Building the Kantorovich potential of five electrons on 11 sites of a triangular lattice

A finite lattice model has five electrons, at most one per site. Along two unit vectors at 60°, the sites are A (3,0), B (1,1), C (2,1), D (3,1), E (4,1), F (1,2), G (2,2), H (3,2), J (0,3), K (1,3), L (2,3):

     A
  B C D E
   F G H
  J K L

The Coulomb pair energy 36/r is rounded to w = 36, 21, 18, 14, 12, 10 at squared distances r² = 1, 3, 4, 7, 9, 12. The mean occupations are ρ = A 0.6, B 0.4, C 0.4, D 0.4, E 0.4, F 0.4, G 0.4, H 0.6, J 0.2, K 0.6, L 0.6. A plan is a mixture of configurations (lists of occupied sites) with these means, and V is the least mean repulsion of any plan. No quantum state with these occupations has less.

The pair energies are
   B  C  D  E  F  G  H  J  K  L
A 21 36 36 21 18 21 18 12 14 14
B    36 18 12 36 21 14 21 18 14
C       36 18 36 36 21 18 21 18
D          36 21 36 36 14 18 21
E             14 21 36 10 14 18
F                36 18 36 36 21
G                   36 21 36 36
H                      14 21 36
J                         36 18
K                            36

Given any potential u on the sites, call a configuration's repulsion minus its sum of u its net energy. If c is the lowest of the 462 net energies, averaging gives V ≥ c + Σ u_i ρ_i. Start from the Hartree potential Σ_{j≠i} w_ij ρ_j, rounded: u = A 91, B 94, C 126, D 128, E 96, F 120, G 142, H 112, J 96, K 107, L 106. The lowest is CEGJL, with c = 214 − 126 − 96 − 142 − 96 − 106 = −352, so V ≥ −352 + 551.2 = 199.2.

If every lowest configuration has at most k electrons in a set S, but ρ(S) > k, raising u on S by δ gains δ(ρ(S) − k), until a fuller configuration ties. Each step scans many sets for an S with a large gain. It lists the configurations that are lowest, then one that ties with them soonest and its present net energy. A site written twice counts double, and is raised by 2δ.
1. S = AHKL has ρ = 2.4 but gets 1 from CEGJL. ABGHK has 3 there, at 220 − 91 − 94 − 142 − 112 − 107 = −326, so δ = 26/2 = 13. Now u = (104, 94, 126, 128, 96, 120, 142, 125, 96, 120, 119), c = −365, V ≥ 217.4.
2. S = BDEFKL has ρ = 2.8 but gets at most 2 from ABGHK, ACHJL, AEGJL, CEGJL. ADFHK has 3 there, at 236 − 104 − 128 − 120 − 125 − 120 = −361, so δ = 4. Now u = (104, 98, 126, 132, 100, 124, 142, 125, 96, 124, 123), c = −373, V ≥ 220.6.
3. S = BCF has ρ = 1.2 but gets at most 1 from ABGHK, ADFHK, AEFGL, AEGJL, CEGJL. BCDKL has 2 there, at 236 − 98 − 126 − 132 − 124 − 123 = −367, so δ = 6. Now u = (104, 104, 132, 132, 100, 130, 142, 125, 96, 124, 123), c = −379, V ≥ 221.8.
4. S = EHKL has ρ = 2.2 but gets 2 from ABGHK, ADFHK, AEFGL, BCDKL, BDFHK, BDFHL, CDFHK, CEGJL. BCEKL has 3 there, at 205 − 104 − 132 − 100 − 124 − 123 = −378, so δ = 1. Now u = (104, 104, 132, 132, 101, 130, 142, 126, 96, 125, 124), c = −381, V ≥ 222.
5. S = ACHL has ρ = 2.2 but gets at most 2 from ABGHK, ADFHK, AEFGL, BCDKL, BCEKL, BDEKL, BDFHK, BDFHL, CDFHK, CEGJL. ACFHL has 4 there, at 236 − 104 − 132 − 130 − 126 − 124 = −380, so δ = 1/2 = 0.5. Now u = (104.5, 104, 132.5, 132, 101, 130, 142, 126.5, 96, 125, 124.5), c = −382, V ≥ 222.1.
6. S = AABDEHJJKLL has ρ = 5.2 but gets at most 5 from ABGHK, ACFHL, ADFHK, AEFGL, BCDKL, BCEKL, BDFHL, CDFHK, CEGJL. BDEKL has 6 there, at 205 − 104 − 132 − 101 − 125 − 124.5 = −381.5, so δ = 0.5. Now u = (105.5, 104.5, 132.5, 132.5, 101.5, 130, 142, 127, 97, 125.5, 125.5), c = −384.5, V ≥ 222.2.

The lowest configurations can now be mixed into ρ, and such a plan attains the bound:
probability | configuration | repulsion | sum of u
0.2 | ABGHK | 21 + 21 + 18 + 14 + 21 + 14 + 18 + 36 + 36 + 21 = 220 | 604.5
0.2 | ACFHL | 36 + 18 + 18 + 14 + 36 + 21 + 18 + 18 + 21 + 36 = 236 | 620.5
0.2 | ADFHK | 36 + 18 + 18 + 14 + 21 + 36 + 18 + 18 + 36 + 21 = 236 | 620.5
0.2 | BDEKL | 18 + 12 + 18 + 14 + 36 + 18 + 21 + 14 + 18 + 36 = 205 | 589.5
0.2 | CEGJL | 18 + 36 + 18 + 18 + 21 + 10 + 18 + 21 + 36 + 18 = 214 | 598.5
Hence V = 0.2·220 + 0.2·236 + 0.2·236 + 0.2·205 + 0.2·214 = 222.2, which is 53.52 below the mean field, Σ_{i<j} w_ij ρ_i ρ_j = 275.72. Relative to that 53.52, the gap was 43% initially, 9.0% after step 1, 0.75% after step 3 and 0.19% after step 5.

A state with this density exceeds V by its mean net energy above c. The next configurations are ADFKL (0.5 above), ABDKL (1 above), BDFHK (1 above), CDFHK (1 above), CDFHL (1 above) and BCDHK (1.5 above), which ties with four others. So any state with this density, quantum or classical, whose repulsion is at most 222.25 has at least 90% of its probability on the nine lowest ones.